Three-photon Rabi model with a Stark term and a Kerr term: bounds on ⟨a†a⟩

A doublet (σz = ±1, σ₊ = σ₋† = |↑⟩⟨↓|) couples to an untruncated oscillator a. In units of a's quantum,
H = a†a + 2.5σz + 0.5σz a†a + 0.2a†²a² + 0.1(a³ + a†³)(σ₊ + σ₋).
Enclose ⟨a†a⟩ in the lowest of the states that H connects to |0,↓⟩ (no quanta).

Bounds are rounded outwards (lower ones down, upper ones up), and pivots are rounded down. Widths come from the printed numbers.

a³σ₊ annihilates |0,↓⟩, and a†³σ₊ and a†³σ₋ alternately generate |0,↓⟩, |3,↑⟩, |6,↓⟩, |9,↑⟩, |12,↓⟩, …. In this chain d(n) = ⟨n|H|n⟩ and β(n) = ⟨n−1|H|n⟩², counting sites from 0.
|6j,↓⟩: d(2j) = 6j − 2.5 − 0.5(6j) + 0.2(6j)(6j−1) = 7.2j² + 1.8j − 2.5, β(2j) = 0.01(6j)(6j−1)(6j−2).
|6j+3,↑⟩: d(2j+1) = (6j+3) + 2.5 + 0.5(6j+3) + 0.2(6j+3)(6j+2) = 7.2j² + 15j + 8.2, β(2j+1) = 0.01(6j+3)(6j+2)(6j+1).
Thus d = −2.5, 8.2, 6.5, 30.4, 29.9, 67, 67.7, 118, … and β = 0, 0.06, 1.2, 5.04, 13.2, 27.3, 48.96, 79.8, ….

The lowest state is a trial state for H + εa†a, whose lowest level therefore obeys E(ε) ≤ E(0) + ε⟨a†a⟩. So E(0) is needed from above, and E(±ε) from below. The state ψ = (50, −1) has Σψ² = 2501 and Σdψ² = −6250 + 8.2 = −6241.8, and the links subtract 2(50√0.06) ≥ 24.49, so ⟨H⟩ ≤ (−6241.8 − 24.49)/2501 ≤ −2.5055. Its own value of a†a, (3)/2501 ≈ 0.00120, is no bound.

For ε = 0.05, d(2j) = 7.2j² + 2.1j − 2.5 and d(2j+1) = 7.2j² + 15.3j + 8.35. For any weight q > 0, a link can lower the energy by at most qψ(n)² + (β/q)ψ(n−1)², by a completed square. So H ≥ diag R, with R(n) = d(n) − q(n) − β(n+1)/q(n+1) and q(0) = 0. The weights q(2j) = 0.2(6j)(6j−1) and q(2j+1) = 0.2(6j+3)(6j+2) give
R(2j) = 7.2j² + 2.1j − 2.5 − 0.2(6j)(6j−1) − 0.05(6j+1) = 3j − 2.55,
R(2j+1) = 7.2j² + 15.3j + 8.35 − 0.2(6j+3)(6j+2) − 0.05(6j+4) = 9j + 6.95.
Beyond site 3, R(n) ≥ R(4) = 3.45 ≥ x = −2.5057, so there the pivots of H − x, eliminated inwards by p(n) = d(n) − x − β(n+1)/p(n+1), are at least q(n). From q(4) = 26.4, rounding down:
p(3): 33.3557 − 13.2/26.4 → 32.8557
p(2): 9.3057 − 5.04/32.8557 → 9.1523
p(1): 10.8557 − 1.2/9.1523 → 10.7245
p(0): 0.0057 − 0.06/10.7245 → 0.0001
All are positive, so E(0.05) ≥ −2.5057.

For ε = −0.05, d(2j) = 7.2j² + 1.5j − 2.5 and d(2j+1) = 7.2j² + 14.7j + 8.05. The same q gives R(2j) = 2.4j − 2.55 and R(2j+1) = 8.4j + 6.65. Beyond site 3, R(n) ≥ R(4) = 2.25 ≥ x = −2.5059, and from q(4) = 26.4:
p(3): 32.4559 − 13.2/26.4 → 31.9559
p(2): 8.7059 − 5.04/31.9559 → 8.5481
p(1): 10.5559 − 1.2/8.5481 → 10.4155
p(0): 0.0059 − 0.06/10.4155 → 0.0001
So E(−0.05) ≥ −2.5059.

Hence ⟨a†a⟩ ≥ (−2.5057 + 2.5055)/0.05 = −0.004 (which is trivial) and ⟨a†a⟩ ≤ (−2.5055 + 2.5059)/0.05 = 0.008. With more digits in the energies, and ⟨a†a⟩ ≈ 0.00166 as the scale:
last site kept | ε | lower | upper | width/⟨a†a⟩
1 | ±0.1 | 0.0005 | 0.0028 | 1.4
1 | ±0.01 | −0.010 | 0.013 | 14
1 | ±0.001 | −0.11 | 0.11 | 133
3 | ±0.1 | 0.00160 | 0.00172 | 0.072
3 | ±0.01 | 0.001652 | 0.001668 | 0.0096
3 | ±0.001 | 0.001639 | 0.001680 | 0.025
5 | ±0.1 | 0.00160 | 0.00172 | 0.072
5 | ±0.01 | 0.001654 | 0.001666 | 0.0072
5 | ±0.001 | 0.0016593 | 0.0016605 | 7.2e-4

The curvature −E″(0) ≈ 0.0010 adds about 0.0010|ε| to the width at small ε, while errors in the energies are divided by |ε|. From the row with last site 5 and ε = ±0.001, 0.0016593 ≤ ⟨a†a⟩ ≤ 0.0016605.